Proving Temple's hypothesis for ¹Σ⁺, ³Σ⁺ and ³Π in LiHeH₂⁵⁺ (line, R = 1.25 bohr)

Two electrons move in the continuum around fixed nuclei: Li, H(1), He and H(2) lie on a line in that order, with spacing R, where R = 1.25. In atomic units Ĥ = h₁ + h₂ + 1/r₁₂, with h = −∇²/2 − 3/r_Li − 1/r_H(1) − 2/r_He − 1/r_H(2). Energies omit the nuclear repulsion, 2·2/1.25 + 3/1.25 + 1/2.5 + 6/2.5 + 3/3.75 = 9.2. The point group is C∞v, of whose rotations about the z axis only multiples of 45° are used to sort the states. In each of the sectors ¹Σ⁺ (totally symmetric), ³Σ⁺ and ³Π (transforming like x), the levels are E₀ ≤ E₁ ≤ …, with each multiplet counted once. How much repulsion must a bound on E₁ keep for Temple's inequality to bound E₀?

Bounds are rounded outwards (lower ones and ρ down, upper ones up). Gaps and widths come from the printed numbers, and the gaps are rounded up.

For a normalized ψ of K symmetrized correlated Gaussians, λ = ⟨Ĥ⟩ is an upper bound and r = (Ĥ − λ)ψ is the residual. If λ < ρ ≤ E₁, then (Ĥ − E₀)(Ĥ − ρ) ≥ 0, which gives Temple's E₀ ≥ λ − ‖r‖²/(ρ − λ). Even with half its kinetic energy, h is certified to stay above −13. So with T the electrons' kinetic energy and any s > 0, Ĥ + c ≥ (T + s)/2 for c = 26 + s/2. Dividing the product by Ĥ + c discounts the residual's short wavelengths, and gives the weighted bound E₀ ≥ λ − μ(ρ + c)/(ρ − λ) for a certified μ ≥ 2⟨r|(T + s)⁻¹|r⟩. Both norms are rounded up far enough to cover the rounding of λ.

The states of h below −1.53 are counted by the eigenvalues above 1 of its Birman–Schwinger kernel. Expanding that in 1540 Sturmians, with a bound on the rest, shows that eigenvalue number 18 is at most 0.959, so there are only 17: 7×σ + 4×π + δ. Gaussian orbitals |i⟩ approximate those, and 3×σ + 2×π more, marked °, allow for correlation. Bounds on their residuals prove h ≥ Σ eᵢ|i⟩⟨i| − 1.53(1 − P), where P projects on all 24. These are the main ones used below, with their radius about the centre of charge, their mean inverse distance from each kind of centre (which shows where they sit) and their e:

orbital | √⟨r²⟩ | ⟨1/r_Li⟩ | ⟨1/r_H(1)⟩ | ⟨1/r_He⟩ | ⟨1/r_H(2)⟩ | e
1σ | 1.48 | 2.94 | 0.86 | 0.42 | 0.27 | −6.409
2σ | 1.23 | 0.49 | 0.98 | 1.90 | 0.72 | −4.865
3σ | 1.35 | 0.84 | 1.33 | 0.95 | 0.61 | −3.643
1π | 1.68 | 0.71 | 0.75 | 0.55 | 0.35 | −2.926
4σ | 2.4 | 0.41 | 0.54 | 0.88 | 1.12 | −2.580
5σ | 2.4 | 0.78 | 0.56 | 0.36 | 0.29 | −2.435
2π | 2.0 | 0.57 | 0.57 | 0.65 | 0.48 | −2.388
6σ | 2.5 | 0.53 | 0.56 | 0.50 | 0.48 | −2.013
3π | 2.8 | 0.43 | 0.49 | 0.46 | 0.44 | −1.711
4π | 3.0 | 0.42 | 0.41 | 0.39 | 0.32 | −1.598
8σ° | 2.5 | 0.54 | 0.55 | 1.09 | 1.09 | −1.199
5π° | 2.2 | 0.80 | 0.65 | 0.75 | 0.41 | −1.190
10σ° | 1.9 | 1.81 | 0.89 | 0.93 | 0.57 | −0.919
6π° | 2.4 | 0.90 | 0.70 | 0.59 | 0.34 | −0.576

Without repulsion a configuration has its bare energy, the sum of its e. A state with an electron outside P is only known to lie above −6.409 − 1.53 = −7.939, a ceiling on every bound from these orbitals. Bazley's projection restores part of the repulsion: by Cauchy–Schwarz, 1/r₁₂ is at least the operator that is (Q r₁₂ Q)⁻¹ on a set Q of configurations and 0 elsewhere, so that replacement lowers every level. A bound is set either by an eigenvalue of the matrix inside Q or by something left outside. Q starts from the lowest two configurations. Each later step adds the lowest one outside if that holds the bound down, and otherwise the one that gains most at that step. The first few give a certificate: with their bare energies D on a diagonal and a rounded matrix M ≥ Q r₁₂ Q, completing squares in D + M⁻¹ − x leaves as many negative ones as there are eigenvalues below x. That is done with the exact M⁻¹ and shown rounded, without terms under 0.0005, and rounding M and x can leave it a little below the table's row for the same configurations. The conclusions use each table's last row, and not these short certificates. Each table also shows how far below λ the two bounds on E₀ fall with that ρ, rounded up.

¹Σ⁺ has 10·11/2 (σ⊗σ) + 6·7/2 (π⊗π) + 1·2/2 (δ⊗δ) = 77 configurations. With K = 256 (50 s), λ = −11.181453, ‖r‖² = 0.410, s = 5, c = 28.5 and μ = 5.30×10⁻⁶.

added to Q | its bare energy | ρ set by | ρ | ρ − λ | Temple gap | weighted gap
nothing |  | 1σ 2σ | −11.274 | −0.092547 | no bound | no bound
(1σ)² | −6.409 − 6.409 = −12.818 | 1σ 2σ | −11.274 | −0.092547 | no bound | no bound
1σ 2σ | −6.409 − 4.865 = −11.274 | Q's matrix | −10.828 | 0.353453 | 1.16 | 0.000265
1σ 3σ | −6.409 − 3.643 = −10.052 | Q's matrix | −10.803 | 0.378453 | 1.09 | 0.000248
1σ 6σ | −6.409 − 2.013 = −8.422 | Q's matrix | −10.800 | 0.381453 | 1.08 | 0.000246
1σ 10σ° | −6.409 − 0.919 = −7.328 | Q's matrix | −10.797 | 0.384453 | 1.07 | 0.000245
(2σ)² | −4.865 − 4.865 = −9.730 | Q's matrix | −10.795 | 0.386453 | 1.07 | 0.000243
all 77 |  | Q's matrix | −10.782 | 0.399453 | 1.03 | 0.000236

In this order it takes two configurations to lift ρ above λ. For the first three, with x = −10.803:

rows of M | rows of M⁻¹, to four decimals | diagonal of D + M⁻¹ − x
0.752  −0.142  −0.131 | 1.3753  0.1158  0.1356 | −0.6397
−0.142  2.323  −0.543 | 0.1158  0.4730  0.1518 | 0.0020
−0.131  −0.543  1.792 | 0.1356  0.1518  0.6139 | 1.3649

The quadratic form is about 1.365(v₃ + 0.099v₁ + 0.111v₂)² − 0.653(v₁ − 0.154v₂)² + 0.0007v₂². Outside Q nothing is below (2σ)² at −9.730, so E₁ ≥ −10.803.

³Σ⁺ has 10·9/2 (σ⊗σ) + 6·5/2 (π⊗π) = 60 configurations. With K = 256 (45 s), λ = −10.8173473, ‖r‖² = 0.332, s = 5, c = 28.5 and μ = 5.61×10⁻⁶.

added to Q | its bare energy | ρ set by | ρ | ρ − λ | Temple gap | weighted gap
nothing |  | 1σ 3σ | −10.052 | 0.7653473 | 0.434 | 0.0001353
1σ 2σ | −6.409 − 4.865 = −11.274 | 1σ 3σ | −10.052 | 0.7653473 | 0.434 | 0.0001353
1σ 3σ | −6.409 − 3.643 = −10.052 | Q's matrix | −9.488 | 1.3293473 | 0.250 | 0.0000803
1σ 4σ | −6.409 − 2.580 = −8.989 | Q's matrix | −9.471 | 1.3463473 | 0.247 | 0.0000793
1σ 6σ | −6.409 − 2.013 = −8.422 | Q's matrix | −9.465 | 1.3523473 | 0.246 | 0.0000790
1σ 10σ° | −6.409 − 0.919 = −7.328 | Q's matrix | −9.460 | 1.3573473 | 0.245 | 0.0000787
1σ 8σ° | −6.409 − 1.199 = −7.608 | Q's matrix | −9.456 | 1.3613473 | 0.244 | 0.0000785
all 60 |  | Q's matrix | −9.434 | 1.3833473 | 0.240 | 0.0000774

Dropping the repulsion already gives ρ > λ. For the first three, with x = −9.472:

rows of M | rows of M⁻¹, to four decimals | diagonal of D + M⁻¹ − x
2.365  −0.480  0.189 | 0.4458  0.1107  −0.0060 | −1.3562
−0.480  1.901  −0.584 | 0.1107  0.5839  0.0973 | 0.0039
0.189  −0.584  3.288 | −0.0060  0.0973  0.3218 | 0.8048

The quadratic form is about −1.356(v₁ − 0.082v₂ + 0.004v₃)² + 0.805(v₃ + 0.120v₂)² + 0.0013v₂². Outside Q nothing is below 1σ 5σ at −8.844, so E₁ ≥ −9.472, against the table's −9.471.

³Π has 10·6 (σ⊗π) + 6·1 (π⊗δ) = 66 configurations. With K = 256 (76 s), λ = −8.74912, ‖r‖² = 0.555, s = 10, c = 31 and μ = 3.59×10⁻⁵. This ψ also reaches ³Φ, which Bazley's bound puts above −7.939.

added to Q | its bare energy | ρ set by | ρ | ρ − λ | Temple gap | weighted gap
nothing |  | 1σ 2π | −8.797 | −0.04788 | no bound | no bound
1σ 1π | −6.409 − 2.926 = −9.335 | Q's matrix | −8.789 | −0.03988 | no bound | no bound
1σ 2π | −6.409 − 2.388 = −8.797 | Q's matrix | −8.324 | 0.42512 | 1.31 | 0.00192
1σ 5π° | −6.409 − 1.190 = −7.599 | Q's matrix | −8.313 | 0.43612 | 1.28 | 0.00187
1σ 4π | −6.409 − 1.598 = −8.007 | Q's matrix | −8.306 | 0.44312 | 1.26 | 0.00184
1σ 3π | −6.409 − 1.711 = −8.120 | Q's matrix | −8.301 | 0.44812 | 1.24 | 0.00182
1σ 6π° | −6.409 − 0.576 = −6.985 | Q's matrix | −8.296 | 0.45312 | 1.23 | 0.00180
all 66 |  | Q's matrix | −8.283 | 0.46612 | 1.20 | 0.00175

In this order it takes two configurations to lift ρ above λ. For the first three, with x = −8.313:

rows of M | rows of M⁻¹, to four decimals | diagonal of D + M⁻¹ − x
1.830  −0.509  −0.071 | 0.5842  0.1299  0.0427 | −0.4378
−0.509  2.422  −0.402 | 0.1299  0.4547  0.0876 | −0.0293
−0.071  −0.402  2.193 | 0.0427  0.0876  0.4734 | 1.1874

The quadratic form is about 1.187(v₃ + 0.036v₁ + 0.074v₂)² − 0.439(v₁ − 0.288v₂)² + 0.0008v₂². Outside Q nothing is below 1σ 3π at −8.120, so E₁ ≥ −8.313.

Below, E₀ is enclosed by λ and the smallest gap. Separate Ritz calculations bound E₁ from above. The width of E₀'s enclosure is given relative to the ionization energy (the ion's ground energy, from a separate trial function, less this level's upper bound: −6.405 + 11.181 = 4.776 for ¹Σ⁺, −6.405 + 10.817 = 4.412 for ³Σ⁺, −6.405 + 8.749 = 2.344 for ³Π).

sector | leading configurations of E₀ → E₁ (uncertified) | E₀ | width | E₁ | E₁ − E₀
¹Σ⁺ | (1σ)² (85%) → 1σ 2σ (85%) | [−11.181689, −11.181453] | 0.0049% | [−10.782, −10.742] | [0.399, 0.440]
³Σ⁺ | 1σ 2σ (99%) → 1σ 3σ (95%) | [−10.8174247, −10.8173473] | 0.0018% | [−9.434, −9.408] | [1.383, 1.410]
³Π | 1σ 1π (88%) → 1σ 2π (84%) | [−8.75087, −8.74912] | 0.075% | [−8.283, −8.253] | [0.466, 0.498]

The lowest triplet is ³Σ⁺, as the same methods give ³Π ≥ −8.75087 and at least −7.939 in every other sector.